Orientation of trichloro(methyl)silane in 50 kV/cm

Treat trichloro(methyl)silane (SMILES C[Si](Cl)(Cl)Cl) as a rigid symmetric top with B = 1.714 GHz. A static field of 50 kV/cm acts on its dipole of 2.12 D (B3LYP/def2-SVPD). The coupling is 0.5034 GHz per D·kV/cm. In units of B, rounded, with constants dropped and nuclear spin ignored,

H = J² − 31.1 cos θ,

where θ is the angle between axis and field. The angular momentum J has projection M = 0 on the field and K = 2 on the axis. Bound the lowest energy E in this sector, and its ⟨cos θ⟩. All claims are about this model, not about experiment.

Bounds, including derived ones and the tabulated min U and max U, are rounded outwards (lower ones down, upper ones up). Slacks come from the printed numbers.

Put c = cos θ and write the state's θ dependence as (1 − c²)f(c). Then H takes f to −(1 − c²)f″ + 6cf′ + (6 − 31.1c)f. Dropping the derivatives gives E ≥ −25.10, from c = 1. The field-free state f = 1 has ⟨c⟩ = 0 and ⟨c²⟩ = 1/7, so E ≤ 6.00.

For f = exp(∫W dc) the local energy is

U = 6 − 31.1c + 6cW − (1 − c²)(W′ + W²),

and Barta's inequalities put E between its least and greatest values on [−1, 1]. The least is concave in W, so finding a good polynomial W is a convex problem.

W = 3.1 gives U = −3.61 − 12.5c + 9.61c², with minimum −7.675 at c = 0.65.

W = 3.591 − 0.625c gives U ≈ −6.27028 − 5.06525c + 8.12966c² − 4.48875c³ + 0.39063c⁴, with minima −7.3087 at c = 0.53 and −7.3040 at c = 1.

W = 3.7639 − 1.0497c + 0.2685c² gives U ≈ −7.117243 − 1.151668c + 3.695959c² − 5.190243c³ + 3.050992c⁴ − 0.563689c⁵ + 0.072092c⁶, with minima −7.24726 at c = 0.33 and −7.24727 at c = 0.76.

In the table, Ritz's upper bound uses a polynomial f of one degree more than W. Degree 25 gives E ≤ −7.24020689, which is 13.2 below the field-free state's energy. Slack is the distance from min U up to that bound, relative to 13.2. The moments are those of the dual optimum, an uncertified distribution on the lowest points of U.

degree of W | min U | slack | max U | Ritz | ⟨c⟩ | ⟨c²⟩ | time
0 | −7.68 | 3.3% | 19 | −3.1 | 0.629 | 0.396 | 30 ms
1 | −7.309 | 0.52% | 12 | −6.27 | 0.624 | 0.426 | 50 ms
2 | −7.2473 | 0.054% | 7 | −7.09 | 0.624 | 0.430 | 70 ms
3 | −7.2420 | 0.014% | 4 | −7.227 | 0.624 | 0.430 | 90 ms
5 | −7.240297 | 0.00068% | −0.7 | −7.240186 | 0.624 | 0.430 | 200 ms
7 | −7.2402144 | 5.7×10⁻⁵% | −3.4 | −7.24020688 | 0.624 | 0.430 | 300 ms

The state of degree 25 has ⟨c⟩ = 0.624 and ⟨c²⟩ = 0.430. Altogether −7.2402144 ≤ E ≤ −7.24020689, or about −12.41 GHz for trichloro(methyl)silane. Barta's lower bound is closer than Ritz's upper one at degree 0, 1, 2 and 3. The constant W = 31.1/6 would make U flat, and the bound exact, if the cos²θ coupling were W² ≈ 26.9 in place of 0.

E is concave in the coupling x = 31.1 of cos θ, with slope −⟨cos θ⟩. Lower bounds on either side (each from its own W), with the Ritz bound at x (rounded up), therefore enclose the slope. W of degree 0 gives E ≥ −1.8 at x = 21.1 and E ≥ −14.3 at 41.1, so (−1.8 + 7.2)/10 ≤ ⟨cos θ⟩ ≤ (−7.2 + 14.3)/10, or 0.54 ≤ ⟨cos θ⟩ ≤ 0.71. W of degree 1 gives E ≥ −5.47 at x = 28.1 and E ≥ −9.21 at 34.1, so (−5.47 + 7.24)/3 ≤ ⟨cos θ⟩ ≤ (−7.24 + 9.21)/3, or 0.590 ≤ ⟨cos θ⟩ ≤ 0.657. W of degree 7 gives E ≥ −7.177834 at x = 31 and E ≥ −7.302654 at 31.2, so (−7.177834 + 7.240206)/0.1 ≤ ⟨cos θ⟩ ≤ (−7.240206 + 7.302654)/0.1, or 0.62372 ≤ ⟨cos θ⟩ ≤ 0.62448. The mean dipole of trichloro(methyl)silane along the field is between 1.3222 and 1.3239 D.

Gaps and ratios use the printed bounds unless stated. Intermediate decimals and uncertified values are each rounded from full precision. The final lower bound is the table's at degree 7.